Rydberg blockade on a 20-site patch of the maple-leaf lattice, at detuning Δ = 3

20 atoms sit on a triangular grid of spacing 1 (dots are empty):
 1   .   .   .   .   .
   2   3   4   5   .
 6   7   8   .   9  10
   .  11  12  13  14
 .  15  16  17  18   .
   .  19   .  20   .
A radius of 1.9 blockades 64 pairs. No such pair may be doubly excited. In units of half the Rabi frequency, H = −Σ σˣᵢ − Δk on the allowed configurations, where k counts excited atoms and Δ = 3. Bound the lowest energy E₀.

Bounds, including those on Hψ/ψ, ⟨k⟩ and the cliques' levels, are rounded outwards (lower ones down, upper ones up). Widths come from the printed bounds.

Keeping the blockade only inside the cliques {1,2,3,6}, {4,7,8,12}, {5}, {9,10,13,14}, {11,15,16,19}, {17,18,20} enlarges the space, which can only lower the energy. Each clique is then a superatom whose drive grows as √size, with lowest level −(3 + √(9 + 4×4))/2 = −4, −(3 + √(9 + 4×3))/2 > −3.792 and −(3 + √(9 + 4×1))/2 > −3.303, so E₀ ≥ −4×4 − 3.792 − 3.303 = −23.095.

Off-diagonal elements are ≤ 0, so E₀ ≥ min Hψ/ψ for any ψ > 0 (Barta). The N(k) configurations with k excitations leave at most F(k) atoms free to be excited. Take ψ = 1.1ᵏ. Then Hψ/ψ (last column) is lowest for an excited set that leaves the most free:
k | N | such a set | its free atoms | F | −k/1.1 − 3k − 1.1F ≥
0 | 1 | {} | {1…20} | 20 | −22
1 | 20 | {1} | {4,5,7…20} | 16 | −21.51
2 | 126 | {14,20} | {1…8,11,12,15,19} | 12 | −21.02
3 | 307 | {5,14,20} | {1,2,3,6,7,11,12,15,19} | 9 | −21.63
4 | 290 | {5,14,19,20} | {1,2,3,6,7,12} | 6 | −22.24
5 | 93 | {5,12,14,19,20} | {1,2,3,6} | 4 | −23.95
6 | 5 | {1,5,7,14,19,20} | {} | 0 | −23.46
So this ψ gives E₀ ≥ −23.95. From above, ψ = 7.1ᵏ weights the rows by N×50.41ᵏ, mostly k = 4 (1.6%), k = 5 (26.5%) and k = 6 (71.8%). The unrounded weights give ⟨k⟩ ≥ 5.701, so E₀ ≤ −(3 + 2/7.1)⟨k⟩ ≤ −18.70.

Now let ψ be any function of k. Barta gives E₀ ≥ −23.24 if every ratio r(k) = ψ(k+1)/ψ(k) has F(k)r(k) ≤ 23.24 − 3k − k/r(k−1). Rounding each down:
  r(0) = 23.24/20 → 1.162
  r(1) = (23.24 − 3 − 1/1.162)/16 → 1.211
  r(2) = (23.24 − 6 − 2/1.211)/12 → 1.299
  r(3) = (23.24 − 9 − 3/1.299)/9 → 1.325
  r(4) = (23.24 − 12 − 4/1.325)/6 → 1.37
  r(5) = (23.24 − 15 − 5/1.37)/4 → 1.147
and finally 23.24 − 18 − 6/1.147 ≈ 0.0090 ≥ 0. This is a tridiagonal eigenproblem with squared off-diagonals (k+1)F(k) = 20, 32, 36, 36, 30, 24. Rayleigh's upper bound replaces F(k) by its mean (k+1)N(k+1)/N(k), giving 20, 2²×126/20 ≈ 25.2, 3²×307/126 ≈ 21.9, 4²×290/307 ≈ 15.1, 5²×93/290 ≈ 8.02, 6²×5/93 ≈ 1.94.

Barta's and Rayleigh's bounds, each optimized separately, with parameters counted after symmetry and widths relative to the 2.5601 that driving provably gains below −18:
  ψ(k), from the two tridiagonal eigenvalues (6 parameters): [−23.2354, −18.8628], 171%
  a factor per excited atom (20 parameters): [−21.6191, −20.5437], 42%
  × a function of k (25 parameters): [−21.1076, −20.5439], 22%
  × a factor per free atom (44 parameters, 0.4 s): [−20.6299, −20.5582], 2.8%
  × pair factors at distance 2 in the blockade graph (120 parameters, 2 s): [−20.5986, −20.5584], 1.6%
  eigenvector (all 842 configurations): [−20.5602, −20.5601]

Eigenvectors also give E₀ ≥ −19.2325 at Δ = 2.75 and −21.9072 at 3.25. By concavity in Δ, the ground state's ⟨k⟩ lies between 4(20.5601 − 19.2325) = 5.3104 and 4(21.9072 − 20.5601) = 5.3884. So a measurement finds one of the 5 maximum independent sets with probability ≥ ⟨k⟩ − 5 ≥ 0.3104 (numerically 0.50).